Where the heavier nuclei go in HeH₄⁵⁺ as a piece of the face-centred cubic lattice

Sites 1–5 are fixed at (0,0,1), (0,1,0), (1,1,1), (2,1,0) and (2,2,1), in units of 1.6/√2. Arrangement I has He on 1; II has He on 2; III has He on 3. The other sites hold protons. An electron in ℝ³ has H = −½Δ − Σ Zᵢ/rᵢ in atomic units, Zᵢ being the 5 charges and rᵢ its distances to them. How do I, II and III rank by the ground energy E, and by E + U with the nuclear repulsion U?

Bounds are rounded outwards (lower ones down, upper ones up). Differences and the percentage come from the printed bounds.

First, each one's point group, its repulsion, and the upper bound from an atomic orbital exp(−Zᵢrᵢ) on the best site:
I (C₁): U = 8/1.6 + 1/√5.12 + 3/√7.68 + 2/3.2 is in [7.14947, 7.14948]. Site 1 feels the potential 2/1.6 + 1/2.77 + 1/3.2 ≈ 1.92, and gives E ≤ −3.91.
II (C₁): U = 8/1.6 + 2/√5.12 + 3/√7.68 + 1/3.2 is in [7.27891, 7.27892]. Site 2 feels the potential 2/1.6 + 1/2.26 + 1/2.77 ≈ 2.05, and gives E ≤ −4.04.
III (C₂): U = 10/1.6 + 1/√5.12 + 2/√7.68 + 1/3.2 is in [7.72612, 7.72613]. Site 3 feels the potential 4/1.6 ≈ 2.50, and gives E ≤ −4.48.

By Lieb's monotonicity theorem, E can't fall if none of the 10 distances shrinks. No matching of equal nuclei does that for any two of I, II and III.

Write E = −k²/2. Relative to −½Δ + k²/2, each k/rᵢ has the eigenvalue 1/n on the nth shell of Sturmians (hydrogen orbitals with exponent k) about its site. Raising these to 1/(N+1) past shell N can only strengthen the attraction, and dropping them only weaken it, so finite matrices enclose E (Birman–Schwinger). The table has these enclosures, and how many of the 3 pairs they order.
N | I | II | III | by E | by E+U | time
2 | [−5.60, −2.80] | [−5.60, −2.86] | [−5.63, −3.08] | 0 | 0 | 30 ms
4 | [−4.37, −3.71] | [−4.42, −3.85] | [−4.69, −4.28] | 0 | 0 | 60 ms
6 | [−4.16, −3.94] | [−4.26, −4.07] | [−4.59, −4.46] | 2 | 0 | 0.2 s
9 | [−4.100, −4.025] | [−4.204, −4.142] | [−4.553, −4.510] | 3 | 2 | 3.0 s

N = 9 leaves open I/II in E + U. The ground state is invariant under its point group, and the same shells give a floor ρ under the second invariant level. So an invariant Gaussian trial function with variance σ² has Temple's E ≥ ⟨H⟩ − σ²/(ρ − ⟨H⟩).
I: 565 functions (9.0 s) give E ≤ ⟨H⟩ ≤ −4.070349 and σ² ≤ 0.000123; with ρ = −3.29, E(I) ≥ −4.070349 − 0.000123/0.780349 ≥ −4.07051.
II: 565 functions (8.9 s) give E ≤ ⟨H⟩ ≤ −4.179367 and σ² ≤ 0.000126; with ρ = −3.27, E(II) ≥ −4.179367 − 0.000126/0.909367 ≥ −4.17951.

With the best bounds above, the differences in E are II − III in [0.330, 0.374] and I − II in [0.10885, 0.10917]. So III < II < I. The widest enclosure is 9.8% of the least difference between III and I, 0.43949. The differences in E + U are II − I in [0.02026, 0.02060] and III − II in [0.073, 0.117]. So I < II < III.